Closed-form bounds for a benzenoid C₃₄H₂₀ hydrocarbon of eight rings in the Hubbard model

The molecule is C₃₄H₂₀, with the SMILES c1ccc2cc3c(ccc4cc5c(ccc6c7cc8ccccc8cc7ccc56)cc43)cc2c1. Its 34 carbons, numbered in that order, have one π orbital each, and the 41 bonds are 1–2–…–29, 30–31, 32–33–34, 1–34, 4–33, 6–31, 7–32, 10–31, 12–29, 13–30, 16–29, 17–26 and 19–24. The Hamiltonian is H = −t Σ hᵢⱼ + U Σ nᵢ↑nᵢ↓, where hᵢⱼ = Σσ (c†ᵢσ cⱼσ + h.c.) hops along a bond. Here t = 1 and U = 1, so energies are in units of t.

We bracket E₀, the lowest energy of this finite lattice model with 34 π electrons, from the bond graph and its spectrum. Working figures are rounded, while bounds come from interval arithmetic.

Bounds are rounded outwards (lower ones down, upper ones up), and working figures to the nearest. Gaps and percentages come from the printed bounds.

The graph is bipartite, with the 17 atoms 1, 3, 5, 7, 9, 11, 13, 15, 17, 19, 21, 23, 25, 27, 29, 31 and 33 on one sublattice and 17 on the other, so by Lieb's theorem the ground state has spin 0. Its adjacency matrix A has no zero eigenvalues, and the eigenvalues are ±x, where y = x² solves y¹⁷ − 41y¹⁶ + 758y¹⁵ − … − 1369 = 0. So x = 2.5643, 2.4547, 2.2820, 2.0921, 1.8570, 1.5973, 1.5282, 1.4603, 1.3736, 1.2428, 1.1651, 1.0769, 1, 0.8073, 0.6273, 0.4681 and 0.3663. Dropping the repulsion gives E₀ ≥ −2Σx ≥ −47.927.

At half filling the repulsion equals 0.5Σ(nᵢ − 1)². Shared equally among each atom's bonds, it leaves 41 dimers, whose lowest states are singlets at w/2 − √(w²/4 + 4), with w the mean of 1/degree over the two ends.

degrees | bonds | w | energy ≥
2 and 2 | 9 | 1/2 | −1.7656
2 and 3 | 22 | 5/12 | −1.8025
3 and 3 | 10 | 1/3 | −1.8403

These add up to −73.9484, worse than dropping the repulsion. Give each atom all of its repulsion and half of each hop. Its d neighbours act as one orbital with hopping √d/2, so that star's lowest energy is 0.25 − √(0.0625 + d). With 20 of degree 2 and 14 of degree 3, E₀ ≥ −20×1.1862 − 14×1.5000 = −44.7240.

Langer and Mattis's bound splits H − 8.5 by spin, into two copies of Tσ + 0.25Σsᵢ(nᵢσ − ½), where Tσ is one spin's hopping and sᵢ = 2nᵢ,−σ − 1 = ±1 is conserved. With s the diagonal matrix of those signs, each is at least −½tr√(A² + 0.0625 − 0.25(As + sA)). Changing sign on one sublattice reverses only the last term, so by concavity it can be dropped:
E₀ ≥ 8.5 − tr√(A² + 0.0625) ≈ 8.5 − 2(2.5765 + 2.4674 + 2.2957 + 2.1070 + 1.8738 + 1.6167 + 1.5485 + 1.4815 + 1.3962 + 1.2677 + 1.1916 + 1.1055 + 1.0308 + 0.8451 + 0.6753 + 0.5307 + 0.4435) = −40.4070, and the certified bound is E₀ ≥ −40.407.

From above, the free determinant has double occupancy 1/4 on each atom, so E₀ ≤ 8.5 − 2Σx ≤ −39.426.

The free determinant Φ can also be mixed with Σ(nᵢ↑ − ½)(nᵢ↓ − ½)Φ. Φ's bond orders pᵢⱼ = (sign A)ᵢⱼ run from 0.437 on 6–31 to 0.786 on 8–9. Before rounding, they have Σp⁴ = 5.676 over all pairs and Σp³ = 8.790 over bonds. By Wick's theorem the new state has norm² v = (34 + 2×5.676)/16 = 2.835, and lies (47.927 + 2×8.790)/(4v) = 5.777 above Φ. This two-state mixture has about −39.427 + 2.8885 − √(2.8885² + v), and gives E₀ ≤ −39.881.

With the two-state mixture, −40.407 ≤ E₀ ≤ −39.881, a gap of 1.3% of that state's binding energy from separate atoms. Redoing the closed-form constructions at other U gives:

U | E₀ ≥ | ≤ free determinant | ≤ two-state mixture | gap to the best of these
0.25 | −45.865 | −45.801 | −45.832 | 0.072%
0.5 | −43.928 | −43.676 | −43.796 | 0.30%
2 | −34.569 | −30.926 | −32.474 | 6.5%
3 | −29.975 | −22.426 | −25.356 | 18%
4 | −26.303 | −13.926 | −18.365 | 43%